Is there a complete gap above band 1 of an oblique lattice with plane group p2?

An atom in the infinite continuum has H = −∇² + V with

V = 1.5 cos x + 0.6 cos y.

The coordinates are the phases bᵢ·r of the cell's reciprocal basis, so ∇² = ∂x² + 0.5∂x∂y + 1.5∂y², with energies in units of ħ²b₁²/2m. Reciprocal vectors G = (h, j) have integer entries, and |G|² = h² + 0.5hj + 1.5j². Bound Δ = min E₂(k) − max E₁(k), over the whole Brillouin zone of the primitive cell. Γ is the point k = 0.

Bounds are rounded outwards (lower ones down, upper ones up), and squared distances are rounded up. Percentages and bounds on Δ come from the printed numbers, unless marked “before rounding” or “by slope”.

Term by term, V ≥ v = −(1.5×1 + 0.6×1) = −2.1. Treated as separate oscillators (uncertified), the wells give Δ ≈ 1.3.

well at (in units of π) | per primitive cell | V | curvatures κ | quanta √(2κ) | lowest level
(1, 1) | 1 | −2.10 | 0.818, 1.58 | 1.28, 1.78 | −0.57

Symmetry and time reversal leave 1/2 of the zone, a polygon with corners (3/23, −12/23), (−3/23, 12/23), (14/23, −10/23), (9/23, 10/23) and (9/23, −13/23), where |k|² ≤ 12/23. Plane waves up to a cutoff give upper bounds. On the rest H(k) ≥ d(G) = (|G| − |k|max)² − 2.1. If every d exceeds 0.7, subtracting Σ V|G⟩⟨G|V/(d − 0.7) over them (Schur) gives a lower matrix, whose levels below 0.7 are lower bounds at every k. Where a coarse search puts the edges, the two matrices give:

G² up to | waves | least d | E₁ at (1/2, −1/2) | E₂ at (0, 1/2)
4.5 | 13 | (√6 − 0.722)² − 2.1 ≈ 0.9 | [−0.982, −0.643] | [−0.249, −0.068]
9 | 27 | (√12 − 0.722)² − 2.1 ≈ 5.4 | [−0.66138, −0.66115] | [−0.09058, −0.09026]
18 | 51 | (√19.5 − 0.722)² − 2.1 ≈ 11.5 | [−0.661272, −0.661270] | [−0.090437, −0.090435]

With 51 waves, the symmetry points and corners show that Δ ≤ −0.09 + 0.662 = 0.572:

k | levels for V = 0 | E₁ | E₂
Γ | 0, 1 (×2) | [−0.824, −0.823] | [0.633, 0.634]
(1/2, 0) | 1/4 (×2) | [−0.812, −0.811] | [0.489, 0.490]
(0, 1/2) | 3/8 (×2) | [−0.672, −0.671] | [−0.091, −0.090]
(1/2, −1/2) | 1/2 (×2) | [−0.662, −0.661] | [−0.087, −0.086]
(3/23, −12/23) | 9/23 (×2) | [−0.671, −0.670] | [−0.088, −0.087]
(14/23, −10/23) | 12/23 (×3) | [−0.672, −0.671] | [−0.068, −0.067]

In between, use that H(k) − |k|² is affine in k. Cut the domain into six cells and freeze the lowest state of each centre. Its energy is at least E₁ and convex in k, so the corners prove E₁ ≤ −0.496:

corners | top Ritz value there
(0, 0), (−3/23, 12/23), (9/23, 10/23) | −0.708, −0.547, −0.532
(3/23, −12/23), (0, 0), (6/23, −1/23) | −0.496, −0.799, −0.778
(3/23, −12/23), (14/23, −10/23), (6/23, −1/23) | −0.518, −0.580, −0.734
(3/23, −12/23), (14/23, −10/23), (9/23, −13/23) | −0.605, −0.586, −0.658
(6/23, −1/23), (0, 0), (9/23, 10/23) | −0.802, −0.756, −0.514
(6/23, −1/23), (14/23, −10/23), (9/23, 10/23) | −0.785, −0.535, −0.527

For E₂, cut the domain afresh, and in each cell add to the lower matrix a large multiple of the projector on the centre's lowest state. That has rank one, so the least eigenvalue μ is still at most E₂. For any point c, μ − |k − c|² is concave in k, so its least value at the corners bounds the whole cell. With rounded entries this gives E₂ ≥ −0.453:

corners | μ there | c | squared distance to c | least difference
(0, 0), (−3/23, 12/23), (9/23, 10/23) | 0.620, −0.190, −0.088 | (0.03, 0.5) | 0.384, 0.025, 0.126 | −0.215
(3/23, −12/23), (0, 0), (6/23, −1/23) | −0.248, 0.612, 0.539 | (3/23, −12/23) | 0, 0.392, 0.392 | −0.248
(3/23, −12/23), (14/23, −10/23), (6/23, −1/23) | −0.173, −0.099, 0.504 | (0.3, −0.49) | 0.033, 0.109, 0.292 | −0.208
(3/23, −12/23), (14/23, −10/23), (9/23, −13/23) | −0.088, −0.080, −0.080 | (0.36, −0.48) | 0.061, 0.071, 0.011 | −0.151
(6/23, −1/23), (0, 0), (9/23, 10/23) | 0.540, 0.615, −0.146 | (9/23, 10/23) | 0.392, 0.522, 0 | −0.146
(6/23, −1/23), (14/23, −10/23), (9/23, 10/23) | 0.526, −0.181, −0.179 | (0.5, 0) | 0.066, 0.272, 0.272 | −0.453

Conversely, E₁ ≥ −0.66127114 at (1/2, −1/2) and E₂ ≤ −0.09043573 at (0, 1/2), so Δ ≤ 0.57083541. The slack is the distance to that, as a share of its size. Now bisect the worst cell repeatedly, each half keeping its parent's bound if that is better. Here the corner values and distances aren't rounded. For comparison, the last column uses only that √(E + 2.1) has slope at most 1 in k, with at least as many cells.

cells | max E₁ ≤ | min E₂ ≥ | Δ ≥ | slack | time | Δ ≥, by slope
3 + 3 | −0.332 | −0.688 | −0.356 | 162% | 15 ms | −3.256
6 + 6 | −0.496 | −0.452 | 0.044 | 92% | 40 ms | −1.717
24 + 24 | −0.607 | −0.129 | 0.478 | 16% | 0.2 s | −0.446
100 + 100 | −0.6598 | −0.0919 | 0.5679 | 0.51% | 0.9 s | 0.196
400 + 400 | −0.66127095 | −0.09043611 | 0.57083484 | 0.00010% | 3.5 s | 0.433

So 0.57083484 ≤ Δ ≤ 0.57083541, and the gap is complete. Before rounding, the cutoff's uncertainty in the two levels behind the upper bound makes up nearly all of this interval. Discarding the cells whose bounds rule them out puts the maximum within 0.019 of (1/2, −1/2) and the minimum within 0.0054 of (0, 1/2), up to symmetry, so the gap is indirect. The oscillator estimate is about 2.3 times the gap.

The same proof at other depths gives:

V scaled by | max E₁ | min E₂ | Δ
0.25 | [0.315, 0.316] | [0.375, 0.378] | [0.059, 0.063]
0.5 | [0.016, 0.018] | [0.269, 0.271] | [0.251, 0.255]
0.75 | [−0.313, −0.310] | [0.104, 0.107] | [0.414, 0.420]
1 | [−0.66127114, −0.66127095] | [−0.09043611, −0.09043573] | [0.57083484, 0.57083541]